Anisotropic two-mode Rabi model: bounds on ⟨b†b⟩

A doublet (σz = ±1, σ₊ = σ₋† = |↑⟩⟨↓|) couples to untruncated oscillators a and b. In units of a's quantum,
H = a†a + 2b†b + 0.25σz + 0.25(abσ₊ + a†b†σ₋) + 0.3(a†b†σ₊ + abσ₋).
Enclose ⟨b†b⟩ in the lowest of the states that H connects to |0,1,↓⟩ (no quanta in a, one in b).

Bounds, which may include a small safety margin, are rounded outwards (lower ones down, upper ones up), and pivots are rounded down. Widths come from the printed numbers.

abσ₊ annihilates |0,1,↓⟩, and a†b†σ₊ and a†b†σ₋ alternately generate |0,1,↓⟩, |1,2,↑⟩, |2,3,↓⟩, |3,4,↑⟩, |4,5,↓⟩, …. In this chain d(n) = ⟨n|H|n⟩ and β(n) = ⟨n−1|H|n⟩², counting sites from 0.
|2j,2j+1,↓⟩: d(2j) = 2j + 2(2j+1) − 0.25 = 6j + 1.75, β(2j) = 0.0625(2j+1)(2j).
|2j+1,2j+2,↑⟩: d(2j+1) = (2j+1) + 2(2j+2) + 0.25 = 6j + 5.25, β(2j+1) = 0.09(2j+2)(2j+1).
Thus d = 1.75, 5.25, 7.75, 11.25, 13.75, 17.25, 19.75, 23.25, … and β = 0, 0.18, 0.375, 1.08, 1.25, 2.7, 2.625, 5.04, ….

The lowest state is a trial state for H + εb†b, whose lowest level therefore obeys E(ε) ≤ E(0) + ε⟨b†b⟩. So E(0) is needed from above, and E(±ε) from below. The state ψ = (100, −12, 1) has Σψ² = 10145 and Σdψ² = 17500 + 756 + 7.75 = 18263.75, and the links subtract 2(1200√0.18 + 12√0.375) ≥ 1032.9, so ⟨H⟩ ≤ (18263.75 − 1032.9)/10145 ≤ 1.6985. Its own value of b†b, (10000 + 288 + 3)/10145 ≈ 1.01, is no bound.

For ε = 0.05, d(2j) = 6.1j + 1.8 and d(2j+1) = 6.1j + 5.35. For any weight q > 0, a link can lower the energy by at most qψ(n)² + (β/q)ψ(n−1)², by a completed square. So H ≥ diag R, with R(n) = d(n) − q(n) − β(n+1)/q(n+1) and q(0) = 0. The weights q(2j) = 1.25(2j+1) and q(2j+1) = 1.25(2j+2) give, for n ≥ 1,
R(2j) = 6.1j + 1.8 − 1.25(2j+1) − 0.072(2j+1) = 3.456j + 0.478,
R(2j+1) = 6.1j + 5.35 − 1.25(2j+2) − 0.05(2j+2) = 3.5j + 2.75.
Beyond site 3, R(n) ≥ R(4) = 7.39 ≥ x = 1.749, so there the pivots of H − x, eliminated inwards by p(n) = d(n) − x − β(n+1)/p(n+1), are at least q(n). From q(4) = 6.25, rounding down:
p(3): 9.701 − 1.25/6.25 → 9.501
p(2): 6.151 − 1.08/9.501 → 6.0373
p(1): 3.601 − 0.375/6.0373 → 3.5388
p(0): 0.051 − 0.18/3.5388 → 0.0001
All are positive, so E(0.05) ≥ 1.749.

For ε = −0.05, d(2j) = 5.9j + 1.7 and d(2j+1) = 5.9j + 5.15. The same q gives R(2j) = 3.256j + 0.378 and R(2j+1) = 3.3j + 2.55. Beyond site 3, R(n) ≥ R(4) = 6.89 ≥ x = 1.6475, and from q(4) = 6.25:
p(3): 9.4025 − 1.25/6.25 → 9.2025
p(2): 5.9525 − 1.08/9.2025 → 5.8351
p(1): 3.5025 − 0.375/5.8351 → 3.4382
p(0): 0.0525 − 0.18/3.4382 → 0.0001
So E(−0.05) ≥ 1.6475.

Hence ⟨b†b⟩ ≥ (1.749 − 1.6985)/0.05 = 1.01 and ⟨b†b⟩ ≤ (1.6985 − 1.6475)/0.05 = 1.02. With more digits in the energies, and ⟨b†b⟩ ≈ 1.01 as the scale:
last site kept | ε | lower | upper | width/⟨b†b⟩
1 | ±0.1 | 0.999 | 1.030 | 0.031
1 | ±0.01 | 0.87 | 1.16 | 0.29
1 | ±0.001 | −0.44 | 2.47 | 2.9
3 | ±0.1 | 1.01446 | 1.01535 | 8.8e-4
3 | ±0.01 | 1.01480 | 1.01498 | 1.8e-4
3 | ±0.001 | 1.01451 | 1.01527 | 7.5e-4
5 | ±0.1 | 1.01446 | 1.01534 | 8.7e-4
5 | ±0.01 | 1.014846 | 1.014933 | 8.6e-5
5 | ±0.001 | 1.0148848 | 1.0148938 | 8.9e-6

The curvature −E″(0) ≈ 0.0087 adds about 0.0087|ε| to the width at small ε, while errors in the energies are divided by |ε|. From the row with last site 5 and ε = ±0.001, 1.0148848 ≤ ⟨b†b⟩ ≤ 1.0148938.